Relaxation rate of a facilitated spin chain with a softened constraint

In equilibrium the sites of an infinite chain independently hold 0 or 1, with probabilities 1/5 and 4/5. Site i is redrawn at rate 1 if at least one of the sets {i − 1, i + 1}, {i − 1, i + 2} and {i + 1, i + 2, i + 3} holds only 1's, and at rate 1/20 otherwise. Bound the generator's gap Δ.

All bounds are rounded outwards (lower ones down, upper ones up). The percentage width comes from the printed bounds, as does the percentage after “at least”, which is rounded down.

Minus the generator is H = Σhᵢ, where hᵢ = g(1 − average over site i), and the rate g depends on the context, which is written with a dot for that site. Comparison with independent sites gives Δ ≥ 1/20.

On 2 free sites (in parentheses) between fixed ones, the nonzero blocks of H are
0(00,01,10,11)000 (and 1 more with this spectrum): [[8,−4,−4,0], [−1,5,0,−4], [−1,0,5,−4], [0,−1,−1,2]]/100, eigenvalues 0, 1/20 (×2), 1/10
0(00,01,10,11)010 (and 5 more with this spectrum): [[8,−4,−4,0], [−1,5,0,−4], [−1,0,81,−80], [0,−1,−20,21]]/100, characteristic polynomial x(20x − 1)(2000x² − 2200x + 181), eigenvalues 0, 1/20, 0.0896, 1.01
0(00,01,10,11)110 (and 2 more with this spectrum): [[8,−4,−4,0], [−1,81,0,−80], [−1,0,81,−80], [0,−20,−20,40]]/100, characteristic polynomial x(100x − 81)(100x² − 129x + 10), eigenvalues 0, 0.0828, 81/100, 1.21
0(00,01,10,11)111 (and 3 more with this spectrum): [[84,−80,−4,0], [−20,100,0,−80], [−1,0,81,−80], [0,−20,−20,40]]/100, characteristic polynomial x(x − 1)(100x² − 205x + 86), eigenvalues 0, (41 − √305)/40, 1, (41 + √305)/40
1(00,01,10,11)111: [[8,−4,−4,0], [−1,5,0,−4], [−1,0,5,−4], [0,−1,−1,2]]/5, eigenvalues 0, 1 (×2), 2

On 3 free sites, the slowest blocks of H are
0(000,001,010,011,100,101,110,111)000 (and 1 more with this spectrum): [[12,−4,−4,0,−4,0,0,0], [−1,9,0,−4,0,−4,0,0], [−1,0,9,−4,0,0,−4,0], [0,−1,−1,6,0,0,0,−4], [−1,0,0,0,9,−4,−4,0], [0,−1,0,0,−1,82,0,−80], [0,0,−1,0,−1,0,6,−4], [0,0,0,−1,0,−20,−1,22]]/100, characteristic polynomial x(20x − 1)²(10x − 1)²(50000x³ − 62500x² + 12300x − 617), eigenvalues 0, 1/20 (×2), 0.0824, 1/10 (×2), 0.147, …
0(000,001,010,011,100,101,110,111)010 (and 1 more with this spectrum): [[12,−4,−4,0,−4,0,0,0], [−1,9,0,−4,0,−4,0,0], [−1,0,85,−80,0,0,−4,0], [0,−1,−20,25,0,0,0,−4], [−1,0,0,0,9,−4,−4,0], [0,−1,0,0,−1,82,0,−80], [0,0,−1,0,−1,0,82,−80], [0,0,0,−1,0,−20,−20,41]]/100, eigenvalues 0, 1/20, 0.0794, 0.0953, 0.137, …

Upper bounds. A test function Σₓe^(ikx)uₓ gives Δ ≤ f/S, its Dirichlet form over its variance, per site. Below, [w] is 1 where the string w occurs and 0 elsewhere. For u = [000] at k = 0, f sums probability × rate × |change|² over one direction of each move that contributes: 00(1→0)00 4/3125 × 1/100 × 9; 00(1→0)01 16/3125 × 1/100 × 4; 00(1→0)10 16/3125 × 1/100 × 1; 00(1→0)110 64/15625 × 1/100 × 1; 00(1→0)111 256/15625 × 1/5 × 1; 10(1→0)00 16/3125 × 1/100 × 4; 10(1→0)01 64/3125 × 1/100 × 1; 1(1→0)00 16/625 × 1/100 × 1. S is the Fourier sum of the covariances at all distances, and both come from unrounded values. The best few distinct bounds from each length of string, with k the best multiple of π/2 or π/3 for each u:
u | mean | covariance at distance 0, 1, … | k | S | f | Δ ≤
[0] | 1/5 | 4/25 | 0 | 4/25 | 0.1403 | 0.877
[00] | 1/25 | 24/625, 4/625 | 0 | 32/625 | 0.03886 | 0.759
[01] | 4/25 | 84/625, −16/625 | π | 116/625 | 0.1701 | 0.917
[000] | 1/125 | 124/15625, 24/15625, 4/15625 | 0 | 36/3125 | 1701/390625 | 189/500
[101] | 16/125 | 0.112, −256/15625, 64/15625 | π | 0.1526 | 0.1373 | 0.900
[0000] | 1/625 | 0.00160, 0.000317, 24/390625, 4/390625 | 0 | 928/390625 | 1888/1953125 | 59/145
[00000] | 1/3125 | 0.000320, 0.0000639, 0.0000127, 2.46×10⁻⁶, … | 0 | 0.0004788 | 0.0002125 | 0.444
[000000] | 1/15625 | 0.0000640, 0.0000128, 2.56×10⁻⁶, 5.08×10⁻⁷, … | 0 | 0.00009594 | 0.00004634 | 0.484
Optimizing u on 2, 3, 7, 9 sites (2, 4, 64, 256 parameters, 0.3 s) gives Δ ≤ 0.716, 0.360, 0.290, 0.287 at k = 0.

Lower bounds. Let εₘ be the least nonzero level of m consecutive terms with the worst fixed boundary. Terms more than 3 apart commute, so their products are ≥ 0, and ‖h‖ ≤ 1. Squaring the block and adding its translates, as Knabe did, then gives Δ ≥ (mεₘ − 3²)/(m − 3), which no length below makes positive. More flexibly, a semidefinite program makes Σᵢⱼhᵢhⱼ/(m − |i − j|) − γΣhᵢ/m + Y⊗1 − 1⊗Y ≥ 0 on the block, where Y acts on the excited states of m − 1 terms, within each class of strings that they connect. Over all translates Y cancels and only distant products are missing, so H² ≥ γH and Δ ≥ γ.
m | largest matrix | εₘ ≥ | that boundary | unknowns in Y | γ | seconds
4 | 16 | 1/20 | 0…000 | 448 | 0.133 | 0.1
5 | 32 | 1/20 | 0…000 | 1920 | 0.185 | 2
6 | 64 | 1/20 | 0…000 | 7936 | 0.245 | 72
7 | 128 | 0.049999 | 0…000 | – | not run | 0.1
8 | 256 | 0.049999 | 0…000 | – | not run | 0.7

What mattered at m = 5. Each version of that inequality is limited by a worst block state (uncertified), whose products at distance 0, 1, … add up to about the best γ, in units of its energy. With Y = 0 it has 59, 9, 8, 22, 2% of its energy on successive terms (averaged over degenerate states), whereas Y forces equal shares.
version | % of its energy in the leading contexts | products by distance | γ
Y = 0 | 0·111: 54, 1·110: 18, 1·111: 5, 0·110: 4, the rest: 19 | 0.865, −0.174, −0.178, −0.657, 0.009 | none
no products beyond distance 3 | 0·011: 19, 1·001: 19, 0·110: 18, 0·010: 13, the rest: 31 | 0.076, 0.030, 0.016, 0.016 | 0.136
full | 0·001: 19, 0·011: 16, 0·110: 15, 0·010: 12, the rest: 38 | 0.094, 0.024, 0.017, 0.010, 0.042 | 0.185

So 0.245 ≤ Δ ≤ 0.287, a width of 15% of the upper bound. The level ε₈ ≤ 0.050001, with ≈0, ≈0, ≈0, ≈0, ≈0, ≈0, ≈0, 100% of its energy on successive terms (averaged over its degenerate states), lies at least 79% below Δ: the ends put it inside the bulk gap.